Ground state of 18 particles with the Coulomb repulsion 1/r on a prolate spheroid

18 identical classical particles lie on the spheroid ρ² + (z/3)² = 1 (ρ is the distance from the z axis). Each of the 153 pairs adds v = 1/r, with r the straight-line distance. Enclose the lowest energy E₀ over all configurations.

Bounds are rounded outwards (lower ones down, upper ones up). Gaps come from the printed bounds, and shares of the gap are rounded so that they add up.

The tangent in r² at r = 4.37 gives v ≥ 0.34324 − 0.0059914r² (rounded outwards). All points lie in a ball of squared radius 9, so Σ_pairs r² ≤ 2916, and E₀ ≥ 35.0. A regular 18-gon at ρ = 1 has the distances 0.347, 0.684, 1, 1.286, 1.532, 1.732, 1.879, 1.97, 2. Unrounded, they give v = 2.8794, 1.4619, 1.0000, 0.77786, 0.65270, 0.57735, 0.53209, 0.50771, 0.50000, so E₀ ≤ 155.6.

The best of 600 numerical descents (point group C2), with its particles grouped by place on the meridian, and with distances and energies from the unrounded positions:
particles | ρ | z | azimuths φ (°) | nearest r | Σv within
1 | 0.058 | 2.995 | 201 | 0.811 | 0
3 | 0.57 to 0.69 | 2.18 to 2.47 | 0 120 232 | 0.81 to 1.04 | 2.691
3 | 0.88 to 0.94 | 1.05 to 1.4 | 54 161 314 | 1.25 to 1.38 | 1.947
1 | 0.985 | 0.519 | 249 | 1.338 | 0
2 | 1 | −0.02 to 0.02 | 92 349 | 1.432 | 0.636
1 | 0.985 | −0.519 | 192 | 1.338 | 0
3 | 0.88 to 0.94 | −1.4 to −1.05 | 27 127 280 | 1.25 to 1.38 | 1.947
3 | 0.57 to 0.69 | −2.47 to −2.18 | 81 209 321 | 0.81 to 1.04 | 2.691
1 | 0.058 | −2.995 | 241 | 0.811 | 0
Pairs between rows add 63.036. The total, verified and rounded up, gives E₀ ≤ 72.95.

Let K(x, x′) = Σ_m K_m(s, s′) cos m(φ − φ′), s being the place on the meridian. If each K_m is a positive semidefinite form in a few functions of s, then Σ_ij K, with i = j included, is a sum of squares. Subtracting it and sharing the one-body terms among the pairs gives E₀ ≥ 153 min [v − 2K(x, x′) + W(x) + W(x′)] with W = −K(x, x)/17. With functions adapted to the trial configuration above, a semidefinite program picks K at sampled positions, and the minimum is then bounded rigorously on small cells that cover all positions. Its dual, the relaxed optimum, is a pair distribution that no configuration need have. The table gives its (uncertified) particle count and mean z in zones cut midway between the rows above. Gaps are relative to 18a|v′(a)| = 14.4, with a = 1.25 the median nearest distance.
functions for m = 0, 1, … | relaxed optimum | lower bound | gap | seconds
6 3 | 2.94 at 2.99, 1.96 at 1.92, 0.52 at 1.62, 3.56 at 0.66, 0.03 at −0.04, 3.52 at −0.66, 0.53 at −1.56, 1.99 at −1.9, 2.95 at −2.99 | 67.02 | 41% | 4.6
7 5 2 | 2.06 at 2.97, 2.19 at 2.04, 2.41 at 1.43, 1.48 at 0.48, 1.71 at ≈0, 1.45 at −0.47, 2.36 at −1.4, 2.28 at −2.03, 2.06 at −2.98 | 70.79 | 15% | 7.5
10 8 6 3 | 1.57 at 3, 3.07 at 2.08, 2.41 at 1.15, 1.34 at 0.47, 0.96 at 0.06, 1.59 at −0.43, 2.64 at −1.2, 2.84 at −2.1, 1.58 at −3 | 72.37 | 4.0% | 5.3
13 11 10 8 5 2 | 1.11 at 3, 3 at 2.26, 2.78 at 1.24, 1.09 at 0.54, 2.04 at ≈0, 1.08 at −0.54, 2.78 at −1.24, 3.01 at −2.26, 1.11 at −3 | 72.81 | 0.97% | 10
13 12 12 12 11 8 6 3 | 1.08 at 3, 3.05 at 2.27, 2.92 at 1.21, 0.85 at 0.52, 2.21 at ≈0, 0.84 at −0.51, 2.93 at −1.21, 3.04 at −2.27, 1.08 at −3 | 72.82 | 0.90% | 17

Of the best kernel's gap of 0.13 (with shares from unrounded values), 28% is the trial's Σ_ij K, led by m = 0 (12%), m = 1 (8%) and m = 2 (6%). Passing from sampled positions to whole cells loses 28%, and the rest is pairs above the minimum.

The number n of particles with |z| < 3 cos(13π/32) ≈ 0.871 is 4 in the trial and 4.38 in the best kernel's relaxed optimum. Adding up the table's zones by their means would give 3.90, but the cut runs through a zone. Once n is fixed, pairs with two, one or no particles there can have separate minima. For n = 4 a new kernel gives 6 × 0.475969 + 56 × 0.475979 + 91 × 0.475935 ≥ 72.82. One more kernel is made for n = 0 to 3 together and one for n = 5 to 18 together (28 s in all), and each n takes the best bound from any kernel, the earlier ones included:
n | E, at least
0 | 72.85
1 | 72.84
2 | 72.83
3 to 10 | 72.82
11 to 18 | 72.83
No value of n is ruled out. In all, 72.82 ≤ E₀ ≤ 72.95, a gap of 0.90% against the tangent's 264%.